Temple's bound for an excited level of Be₂Li₂H₂¹⁵⁺ as an uneven chain

Nuclei 1–6, of charges 4, 1, 3, 3, 1, 4, are fixed on the z axis at 0, 0.5, 1.25, 1.75, 2.5 and 3. An electron in ℝ³, at distances r₁, …, r₆ from them, has H = −½Δ − 4/r₁ − 1/r₂ − 3/r₃ − 3/r₄ − 1/r₅ − 4/r₆ in atomic units. We enclose the lowest level E of symmetry σu from a trial function's mean ⟨H⟩ and variance σ².

Bounds are rounded outwards (lower ones down, upper ones up), and gaps come from the printed numbers. Each basis's ⟨H⟩ and Eckart's numerator are rounded up, and ρ and Eckart's denominator down.

The point group D∞h makes the sites within {1,6}, {2,5} and {3,4} equivalent. The distances, which the sums use unrounded, are
site | to 1 | to 2 | to 3 | to 4 | to 5 | to 6 | others' charge/distance, summed
1 | 0 | 0.5 | 1.25 | 1.75 | 2.5 | 3 | 7.85
2 | 0.5 | 0 | 0.75 | 1.25 | 2 | 2.5 | 16.5
3 | 1.25 | 0.75 | 0 | 0.5 | 1.25 | 1.75 | 13.6

All trial functions below have E's symmetry. If ρ is at most the next level of that symmetry, then ⟨(H−E)(H−ρ)⟩ ≥ 0, so E ≥ ⟨H⟩ − σ²/(ρ − ⟨H⟩) once ⟨H⟩ < ρ. Birman–Schwinger with N Sturmian shells on each of the 6 sites and a bounded tail certifies these floors under the first three such levels:
N | lowest | second | third | time
2 | −32.2 | −25.8 | −20.1 | 50 ms
4 | −21.6 | −16.5 | −12.7 | 40 ms
6 | −18.4 | −14.4 | −10.1 | 50 ms
8 | −17.2 | −13.9 | −8.96 | 70 ms
12 | −16.6 | −13.6 | −8.28 | 0.2 s
20 | −16.30 | −13.40 | −8.077 | 0.8 s
So take ρ = −13.4.

As a first trial function u, add up
e^(−1.5rᵢ²) + 10e^(−8rᵢ²) + 7e^(−50rᵢ²) for i = 1, and its negative for i = 6;
2e^(−1.5rᵢ²) + 3e^(−8rᵢ²) for i = 2, and its negative for i = 5;
2e^(−8rᵢ²) + e^(−50rᵢ²) for i = 3, and its negative for i = 4.
With T = −½Δ and V = T − H, normalized u has ⟨T⟩ = 6.86, ⟨V⟩ = 22.95, ‖Tu‖² = 180.1, 2⟨Tu,Vu⟩ = 588.5 and ⟨V²⟩ = 715.6. So ⟨H⟩ is in [−16.10, −16.09] and σ² = ‖Hu‖² − ⟨H⟩² ≈ 180.1 − 588.5 + 715.6 − 258.9, from unrounded integrals, is at most 48.3, which gives E ≥ −16.10 − 48.3/2.69 ≥ −34.1.

Now give each site Gaussians with exponents 0.15×2.5ʲ, j = 0–32 for s, 0–16 for p, 0–7 for d and 2–5 for f, and keep their combinations of that symmetry; the interval integrals take 32 s. Temple uses the Ritz vector, and Lehmann's bound is Temple's maximized over the basis, which grows in j or in angular momentum, whichever gives the smaller σ². The split is the percentage of σ² within 0.03 of a site, from 0.03 to 0.3, and beyond 0.3 (uncertified).
basis | size | ⟨H⟩ | σ² ≤ | split | Temple | Lehmann | its gap/(−E)
s, j≤4 | 15 | −15.61 | 52.2 | 39/53/8 | −39.3 | −29.0 | 83%
s, j≤7 | 24 | −16.18 | 40.5 | 86/13/1 | −30.8 | −23.3 | 44%
s, j≤11 | 36 | −16.20 | 8.65 | 91/6/3 | −19.3 | −18.3 | 13%
s, j≤16 | 51 | −16.206 | 1.55 | 54/32/14 | −16.76 | −16.70 | 3.0%
s, j≤21 | 66 | −16.206 | 0.805 | 12/62/26 | −16.50 | −16.48 | 1.7%
sp, j≤21 | 117 | −16.2284 | 0.112 | 76/16/8 | −16.268 | −16.265 | 0.23%
sp, j≤26 | 132 | −16.2284 | 0.0369 | 26/48/26 | −16.242 | −16.241 | 0.078%
spd, j≤26 | 156 | −16.22873 | 0.00969 | 90/5/5 | −16.2322 | −16.2320 | 0.020%
spd, j≤32 | 174 | −16.228739 | 0.00165 | 40/32/28 | −16.22933 | −16.22925 | 0.0031%
spdf, j≤32 | 186 | −16.228743 | 0.00121 | 52/23/25 | −16.22918 | −16.22913 | 0.0024%
In the last row Temple's bound is 0.00121/2.83 ≈ 0.00043 under ⟨H⟩, and beats the Sturmian floor −16.30.

Raising the top exponent from 3.3×10⁹ to 8.1×10¹¹ divides σ² by 5.9 and lifts Temple's bound by 0.0029, while the unrounded ⟨H⟩ moves by less than 10⁻⁹. A missing cusp costs variance in proportion to (charge × ψ)² at the site. The best ψ has |ψ| = 2.9 at {1,6}, |ψ| = 0.89 at {2,5} and |ψ| = 0.49 at {3,4}, which, counting every site, predicts shares of 98%, 1% and 1% (rounded to total 100%); within 0.03 of the sites, the row s, j≤11 has 98%, <1% and 2% (rounded to total 100%). In the row s, j≤7, Lehmann's vector cuts Temple's error, measured from −16.228743, 2.1-fold although only 66% of it is the wanted state; 31% is the last row's second Ritz state, at −13.4.

Leaving out some of the 186 functions moves the two unrounded bounds as follows:
left out | ⟨H⟩ rises by | Lehmann falls by
j>11 | 8.4×10⁻⁵ | 1.6
exponents up to 0.375 | 1.2×10⁻⁶ | 4.6×10⁻⁶
p | 0.00093 | 0.035
d | 0.00014 | 0.0046
f | 4.3×10⁻⁶ | 0.00012
those on {1,6} | 0.50 | 0.25
those on {2,5} | 0.0078 | 0.17
those on {3,4} | 0.022 | 0.0040

The second level's floor from N = 4, −16.5, is under E itself and can't serve as ρ. With ρ = −14.4 from N = 6, Temple's last gap would be 0.00066 in place of 0.00043. Lehmann's method with two levels under ρ = −8.08 gives E ≥ −16.22888. Its floor for the second level of this symmetry, with the second Ritz value, puts that level in [−13.36275, −13.36261], which is [2.86599, 2.86627] above E. By Eckart's inequality, at most (⟨H⟩ − E)/(ρ − E) ≤ 0.00014/2.82 ≤ 5.0×10⁻⁵ of the last Ritz vector's squared norm lies outside the true state. Altogether −16.22888 ≤ E ≤ −16.228743.